Boundary terms in a cluster bound for the attractive Hubbard model on the triangular tube at n = 1

Spin-½ electrons move on an infinite one-dimensional lattice with sites A, B and C in each cell. Each cell's bonds, with the far end's cell offset in brackets, are of two types:
  α (legs): A–A(1), B–B(1), C–C(1), with t = 1
  β (rungs): A–B, A–C, B–C, with t = 2
Each site has four bonds.

  H = −Σ_bonds t T_ij + Σ_sites U d_i,

with T_ij = Σ_σ (c†_iσ c_jσ + h.c.), n_i = n_i↑ + n_i↓ and d_i = n_i↑ n_i↓. Here U = −4. There is n = 1 electron per site, and e is the ground-state energy per site.

Take the cluster A0 B0 C0 A1, with sites numbered 1 to 4 in that order. Sites are named by position, so B1 is site B of cell 1. Which equalities between the means of equivalent operators raise its lower bound on e most, starting from equal weights?

Bounds are rounded outwards (lower ones down, upper ones up). Gaps and percentages come from the printed numbers.

Averaging a ground state over the lattice's symmetries keeps its energy and gives equivalent terms equal means. All sites are equivalent. So if a cluster operator h has the same total coefficient, for each type of term, as one cell of H − μ Σ n_i, then 3e − 3μ = ⟨h⟩, which is at least the lowest level λ of h over all sectors of particle number and Sᶻ. Each bound has its own best μ, and a cluster's means refer to a mixture of the lowest states of h with the right density. The cluster has the bonds α 14, β 12 13 23. Equal weights give
  h = −3 T_14 − 2(T_12 + T_13 + T_23) − 3(d_1 + d_2 + d_3 + d_4) − μ[0.75(n_1 + n_2 + n_3 + n_4)],
and e ≥ −4.9962 at μ ≈ 0.00. The largest sector has 36 states. Some of the means that should agree are (uncertified)
  d_1 0.225, d_2 0.249, d_4 0.533;
  T_12 0.780, T_23 1.645;
  n_1 0.867, n_2 0.864, n_4 1.404.

Upper bounds come from trial states. Uncorrelated sites, filled at random so as to minimize just the on-site terms, have energy −2. A BCS state (on-site pair amplitudes up to 0.24) gives e ≤ −3.6666. Matrix-product states of bond dimension 16, 40 and 100 give e ≤ −3.6786, −3.7244 and −3.7441. A gap is the distance from a lower bound to −3.7441, relative to the energy −2 + 3.7441 = 1.7441 gained over the uncorrelated sites.

If operators F and G are equivalent in the lattice, a multiple of F − G may be added to h, and the best one forces ⟨F⟩ = ⟨G⟩. Below, operators are averaged over the permutations generated by (2 3). We write S_i for the spin at i, P_ij = c†_i↑ c†_i↓ c_j↓ c_j↑ + h.c., X_ij = Σ_σ (c†_iσ c_jσ + h.c.) n_i,−σ and Y_ij = Σ_σ (c†_iσ c_jσ + h.c.)(n_i,−σ − n_j,−σ)². For the five types of operator whose means disagree most, among simple ones on up to three orbitals, imposing just the most violated relation gives
  n_1 T_23 − n_2 T_13, with mean 0.964: e ≥ −4.8037;
  Y_23 − Y_12, with mean 0.958: e ≥ −4.7947;
  T_23 − T_12, with mean 0.865: e ≥ −4.7742;
  n_4 − n_2, with mean 0.540: e ≥ −4.8596;
  n_1 n_2 − n_2 n_3, with mean 0.406: e ≥ −4.8625.
Each step below makes such trials and keeps the best, reoptimizing all coefficients. An arrow is a translation, and ~ another symmetry.
step | F | G | their sites | ⟨F⟩, ⟨G⟩ before | both after | lower bound | its rise as a share of the starting gap
1 | T_23 | T_12 | B0 C0 ~ A0 B0 | 1.645, 0.780 | 1.104 | −4.7742 | 18%
2 | n_4 | n_2 | A1 ~ B0 | 1.576, 0.737 | 0.998 | −4.6241 | 12%
3 | P_23 | P_12 | B0 C0 ~ A0 B0 | 0.558, 0.213 | 0.173 | −4.5645 | 4.8%
4 | n_1 d_2 | n_2 d_1 | A0 B0 ~ B0 A0 | 0.339, 0.242 | 0.286 | −4.4963 | 5.4%
5 | n_1 T_23 | n_2 T_13 | A0 B0 C0 ~ B0 A0 C0 | 0.767, 0.588 | 0.651 | −4.4822 | 1.1%
6 | n_2 S_1·S_3 | n_1 S_2·S_3 | B0 A0 C0 ~ A0 B0 C0 | −0.034, −0.125 | −0.036 | −4.4767 | 0.4%
7 | n_2 d_4 | n_4 d_2 | B0 A1 ~ A1 B0 | 0.368, 0.313 | 0.313 | −4.4609 | 1.3%
8 | X_42 | X_24 | A1 B0 ~ B0 A1 | −0.216, −0.309 | −0.254 | −4.4500 | 0.9%
9 | d_2 T_13 | d_1 T_23 | B0 A0 C0 ~ A0 B0 C0 | 0.191, 0.155 | 0.169 | −4.4412 | 0.7%
10 | Y_23 | Y_12 | B0 C0 ~ A0 B0 | 0.646, 0.584 | 0.586 | −4.4361 | 0.4%
11 | d_4 | d_1 | A1 → A0 | 0.334, 0.304 | 0.322 | −4.4315 | 0.4%
12 | n_1 | n_2 | A0 ~ B0 | 1.019, 0.994 | 1.000 | −4.4258 | 0.5%

At step 4 the largest mismatch, 0.166 between n_1 n_2 and n_2 n_3, would have gained 0.0020, against 0.0682 for the one kept. Steps 3, 4, 5, 6, 7, 8, 9 and 10 bring in operators that h did not contain. Rounded to three decimals, the final certificate, at μ = −1.716, adds to h
  0.057(T_23 − T_12) − 0.322(n_4 − n_2) + 0.18(P_23 − P_12) + 2.31(n_1 d_2 − n_2 d_1) + 1.207(n_1 T_23 − n_2 T_13) + 0.439(n_2 S_1·S_3 − n_1 S_2·S_3) + 1.198(n_2 d_4 − n_4 d_2) + 0.687(X_42 − X_24) + 1.758(d_2 T_13 − d_1 T_23) + 0.332(Y_23 − Y_12) + 2.674(d_4 − d_1) + 1.214(n_1 − n_2).
With 0, 1, 2, … electrons the lowest levels are about 0.00, −3.32, −8.130, −8.130, −8.130, −8.129, −8.129, −4.86, −1.70. The proved minimum gives e ≥ [−8.1298 − 1.716 × 3]/3 ≥ −4.4260. A separate certificate, not shown, has less rounded coefficients, and its own minimum over all particle numbers gives −4.4258.

Optimizing the weights of H's terms imposes 5 relations and gives −4.4517. Whole families, with S_ij = ½ c†_i σ c_j + h.c. (σ being the Pauli matrices) and R_kij = c†_k↑ c†_k↓ (c_i↓ c_j↑ + c_j↓ c_i↑) + h.c., add to that:
family | more relations | lower bound | share of that gap closed
+ X_ij | 4 | −4.4331 | 2.6%
+ R_kij | 1 | −4.4453 | 0.9%
+ n_i d_j | 4 | −4.4454 | 0.9%
+ d_k T_ij | 1 | −4.4463 | 0.8%
+ S_k·S_ij | 1 | −4.4474 | 0.6%
+ Y_ij | 1 | −4.4483 | 0.5%
+ n_k T_ij | 1 | −4.4503 | 0.2%
+ P_ij | 1 | −4.4509 | 0.1%
+ S_i·S_j | 1 | −4.4513 | 0.1%
+ the families on up to two orbitals together | 13 | −4.4209 | 4.4%
+ the families on up to three orbitals together | 19 | −4.4194 | 4.6%
The first eight families' largest mismatches at the optimized weights are X_12 0.432 against X_23 0.307; R_123 0.285 against R_213 0.184; n_2 d_3 0.377 against n_2 d_1 0.271; d_2 T_13 0.222 against d_1 T_23 0.160; S_1·S_23 −0.124 against S_2·S_13 −0.160; Y_23 0.740 against Y_12 0.561; n_2 T_13 0.675 against n_1 T_23 0.611; P_23 0.223 against P_12 0.159.
The families n_i n_j, d_i d_j, n_k S_i·S_j and d_k S_i·S_j, with four relations in all, gain next to nothing alone and have no row. The last row took 0.3 s from a warm start, and the twelve chosen relations reach 99% of its gain over their starting point.

The gap 0.6753 of the best bound splits among the terms of H by the difference of their uncertified means:
term | coefficient per site | mean in the bound | in the best trial state | part of the gap
d_i | −4 | 0.31510 | 0.33241 | −0.0692
T_ij on α bonds | −1 | 1.35957 | 0.50201 | 0.8576
T_ij on β bonds | −2 | 0.89969 | 0.95623 | −0.1131

Result: −4.4194 ≤ e ≤ −3.7441, a gap of 39%. The lower bound comes from adding the families on up to three orbitals together, by a separate certificate that is not shown. The best mean-field energy found, −3.6666, is too high by 0.0775 to 0.7528.